Gap of a frustration-free condensate with 3 modes

N bosons with annihilators a, b, c have the Hamiltonian H/N, where H = B₁†B₁ + B₂†B₂ + B₃†B₃ and
B₁ = 4a² − b²
B₂ = ab − 2c²
B₃ = ac − c²
Bound the least nonzero level Δ as N → ∞.

All bounds are rounded outwards (lower ones down, upper ones up). The percentage width comes from the printed bounds.

H is a sum of positive terms hᵢⱼ, one for each pair of particles. On monomials in the creation operators it acts by differentiation, and is an integer matrix. Two particles: H = [[32,−8], [−8,2]] on a²,b²; H = [[1,0,−4], [0,1,−2], [−2,−1,10]] on ab,ac,c²; and H = 0 on any other pair. So a pair term has norm 34.

Upper bounds. A condensate φ on which every B vanishes has zero energy. Move one boson to an eigenvector of the weighted sum of ∇B∇Bᵀ/|φ|². That state is an eigenstate of H/N up to an error of order 1/√N, so each nonzero eigenvalue x is at least Δ. For example, by amplitudes a:b:c,
1:2:1 has [[69,−30,−9], [−30,17,−4], [−9,−4,17]]/6, x(6x² − 103x + 273) = 0, so Δ ≤ 3.2755.

Lower bounds. H² sums products of pair terms that coincide (≥ 0), share one particle (T) or are disjoint (R ≥ 0). If T + tR ≥ κH for n particles and some fixed t, averaging over the n-subsets of N particles gives T + tR(n − 3)/(N − 3) ≥ κH(N − 2)/(n − 2). For large N the left side is at most H², so Δ ≥ κ/(n − 2). For n = 3, κ is the least generalized eigenvalue away from the zero mode. On the class of connected states on which H acts:
a³,a²b,a²c,ab²,abc,ac²,b³,b²c,bc²,c³: H = [[96,0,0,−8,0,0,0,0,0,0], [0,34,0,0,0,−4,−24,0,0,0], [0,0,34,0,0,−2,0,−8,0,0], [−24,0,0,4,0,0,0,0,−4,0], [0,0,0,0,2,0,0,0,−2,−12], [0,−4,−2,0,0,12,0,0,0,−6], [0,−8,0,0,0,0,6,0,0,0], [0,0,−8,0,0,0,0,2,0,0], [0,0,0,−4,−1,0,0,0,10,0], [0,0,0,0,−2,−2,0,0,0,30]], T = [[6144,0,0,−528,0,0,0,0,32,0], [0,258,0,0,0,−140,−144,0,0,24], [0,0,130,0,0,−70,0,−16,0,12], [−1584,0,0,138,0,0,0,0,−12,0], [0,0,0,0,18,16,0,0,−2,−252], [0,−140,−70,0,8,60,96,16,0,−186], [0,−48,0,0,0,32,24,0,0,0], [0,0,−16,0,0,16,0,0,0,0], [96,0,0,−12,−1,0,0,0,8,12], [0,8,4,0,−42,−62,0,0,4,606]], (κ² − 65κ + 60)(κ⁷ − 27κ⁶ + 2κ⁵ + 3214κ⁴ − 6335κ³ − 98931κ² + 123836κ + 23296) = 0, κ = −7.862
That proves nothing.

Lower bounds on Δ as n grows. Knabe's version uses only the n-particle gap ε and the pair term's norm, and the other columns are κ/(n − 2):
n | largest matrix | gap ε of H ≥ | Knabe (ε − 34)/(n − 2) | t = 0 | t = 1 | t = 100 | seconds
3 | 10 | 0.0682 | none | fails (≈ −7.9) | fails (≈ −7.9) | fails (≈ −7.9) | 0.01
4 | 15 | 0.2371 | none | fails (≈ −4.3) | fails (≈ −3.6) | fails (≈ −1.0) | 0.01
5 | 21 | 0.5244 | none | fails (≈ −2.9) | fails (≈ −2.0) | 2.33 | 0.01
7 | 36 | 1.458 | none | fails (≈ −1.6) | fails (≈ −0.63) | 3.185 | 0.02
10 | 66 | 3.667 | none | fails (≈ −0.73) | 0.0597 | 3.245 | 0.03
15 | 136 | 9.251 | none | fails (≈ −0.27) | 0.526 | 3.260 | 0.06
25 | 351 | 27.1 | none | fails (≈ −0.0095) | 1.09 | 3.2674 | 0.7

So 3.2674 ≤ Δ ≤ 3.2755, a width of 0.25% of the upper bound. A worst state (uncertified) at n = 25, t = 100 has mean composition 16:65:19%, against 17:67:17% (100% in all before rounding) for the best condensate above.